The scattering length of the potential e^(−r) + 4e^(−3r) in the s wave, bounded by its Born series

In the continuum in three dimensions, H = −∇² + g v(r) (ħ = 1, mass ½), with v(r) = e^(−r) + 4e^(−3r). At zero energy and ℓ = 0 the radial function R approaches 1 − a/r. How tightly do N Born terms confine a at g = 12 and g = −0.98, and what changes with v multiplied by e^(−r)?

Bounds are rounded outwards (lower ones down, upper ones up), as is the limit on the eigenvalues x, but coefficients in formulas go to the nearest. Percentages, except shares of μ, come from the printed numbers.

Expand r R = Σ(−g)ⁿfₙ from the free solution f₀ = r. Later orders are bounded and solve −fₙ₊₁″ = v fₙ with fₙ₊₁(0) = 0. Then a = m₀g − m₁g² + m₂g³ − …, with mₙ = fₙ₊₁(∞).

v f₀ = r e^(−r) + 4r e^(−3r)
f₁ = 62/27 − (2 + r)e^(−r) − (8/27 + 4r/9)e^(−3r)
m₀ = 62/27 ≈ 2.296296
v f₁ = 62e^(−r)/27 − (2 + r)e^(−2r) + 248e^(−3r)/27 − (224/27 + 40r/9)e^(−4r) − (32/27 + 16r/9)e^(−6r)
f₂ = 452/243 − 62e^(−r)/27 + (3/4 + r/4)e^(−2r) − 248e^(−3r)/243 + (71/108 + 5r/18)e^(−4r) + (4/81 + 4r/81)e^(−6r)
m₁ = 452/243 ≈ 1.860082
m₂ ≈ 1.694468, m₃ ≈ 1.575402, m₄ ≈ 1.470948, m₅ ≈ 1.374713, m₆ ≈ 1.285048

These are moments of a positive measure μ on the eigenvalues x of the Birman–Schwinger kernel K = √v (−∇²)⁻¹ √v, and a = ∫ g dμ/(1 + gx). Here Tr K = 13/9 ≈ 1.4444 and Tr K² = 151/162 ≈ 0.93210, which exceeds each x², so 0 < x < 1/1.03. For g > −1.03, Jensen's inequality for dμ shows that (62g/27)/(1 + 226g/279) is below a for repulsion and above it for attraction. For x dμ it gives a ≤ 62g/27 − (452g²/243)/(1 + 0.910964g). For (1 − 1.03x)dμ, whose mean is (m₁ − 1.03m₂)/(m₀ − 1.03m₁) ≈ 0.301727, it gives a ≥ 0.551944g/(1 + 0.301727g) + 1.74435g/(1 + 100g/103). With m₀m₂ − m₁² ≈ 0.43109, m₀m₃ − m₁m₂ ≈ 0.46574 and m₁m₃ − m₂² ≈ 0.059157, the two-point Gauss rule sharpens the first formula to (62g/27 + 0.620770g²)/(1 + 1.08037g + 0.137226g²). Decimals are shown rounded, while these formulas, the Born sums and the bounds use unrounded ones. The tables use such rules for N moments, fixing nodes at the ends of the range as needed (Radau, Lobatto), and gaps are relative to a as found by direct integration.

At g = 12 the series diverges, its radius being below m₀/m₁ ≈ 1.235:
N | Born sum | lower | upper | gap
1 | 27.56 | 2.17 | 27.6 | 698%
2 | −240.3 | 2.57 | 6.39 | 105%
3 | 2688 | 3.08 | 5.11 | 56%
4 | −29980 | 3.46 | 4.60 | 31%
5 | 336000 | 3.49 | 3.734 | 6.7%
6 | −3769000 | 3.629 | 3.721 | 2.5%
7 | 4.228×10⁷ | 3.631 | 3.6464 | 0.42%
Direct integration (uncertified) gives 3.6427, so the upper bound has 84% of the slack at N = 4.

At g = −0.98 the sector has no bound state, since 0.98 < 1.03:
N | Born sum | lower | upper | gap
1 | −2.250 | −46.4 | −2.2 | 193%
2 | −4.037 | −39.1 | −10.9 | 123%
3 | −5.632 | −36.0 | −18.9 | 75%
4 | −7.085 | −33.5 | −22.65 | 47%
5 | −8.414 | −26.4 | −22.915 | 15%
6 | −9.632 | −23.27 | −22.93391 | 1.5%
7 | −10.75 | −22.9444 | −22.934441 | 0.043%
Direct integration (uncertified) gives −22.934460, so the four-term sum misses by 69% and the Gauss rule by 1.2%.

With v multiplied by e^(−r):
v f₀ = r e^(−2r) + 4r e^(−4r)
f₁ = 3/8 − (1/4 + r/4)e^(−2r) − (1/8 + r/4)e^(−4r)
m₀ = 3/8 = 0.375
v f₁ = 3e^(−2r)/8 + (5/4 − r/4)e^(−4r) − (9/8 + 5r/4)e^(−6r) − (1/2 + r)e^(−8r)
f₂ = 757/6912 − 3e^(−2r)/32 − (9/128 − r/64)e^(−4r) + (37/864 + 5r/144)e^(−6r) + (3/256 + r/64)e^(−8r)
m₁ = 757/6912 ≈ 0.1095197
v f₂ = 757e^(−2r)/6912 + 595e^(−4r)/1728 − (57/128 − r/64)e^(−6r) − (103/432 − 7r/72)e^(−8r) + (1265/6912 + 89r/576)e^(−10r) + (3/64 + r/16)e^(−12r)
f₃ = 82637/2304000 − 757e^(−2r)/27648 − 595e^(−4r)/27648 + (169/13824 − r/2304)e^(−6r) + (185/55296 − 7r/4608)e^(−8r) − (7393/3456000 + 89r/57600)e^(−10r) − (11/27648 + r/2304)e^(−12r)
m₂ = 82637/2304000 ≈ 0.03586675
m₃ ≈ 0.01195405
Now Tr K = 1/2 = 0.5 and Tr K² = 17/144 ≈ 0.11806, so 0 < x < 1/2.9. For g > −2.9, 0.0795155g/(1 + 0.0959367g) + 0.295485g/(1 + 10g/29) ≤ a ≤ 3g/8 − (757g²/6912)/(1 + 247911g/757000). At g = 12 that is 1.133 ≤ a ≤ 1.31, around the integrated 1.1985, a gap of 15% instead of 56%. The Gauss rule (3g/8 + 0.0333858g²)/(1 + 0.381081g + 0.0156510g²) gives a ≥ 1.1892. Numerically, the largest x is 1/2.988 instead of 1/1.070, and its share of μ 85% instead of 84%.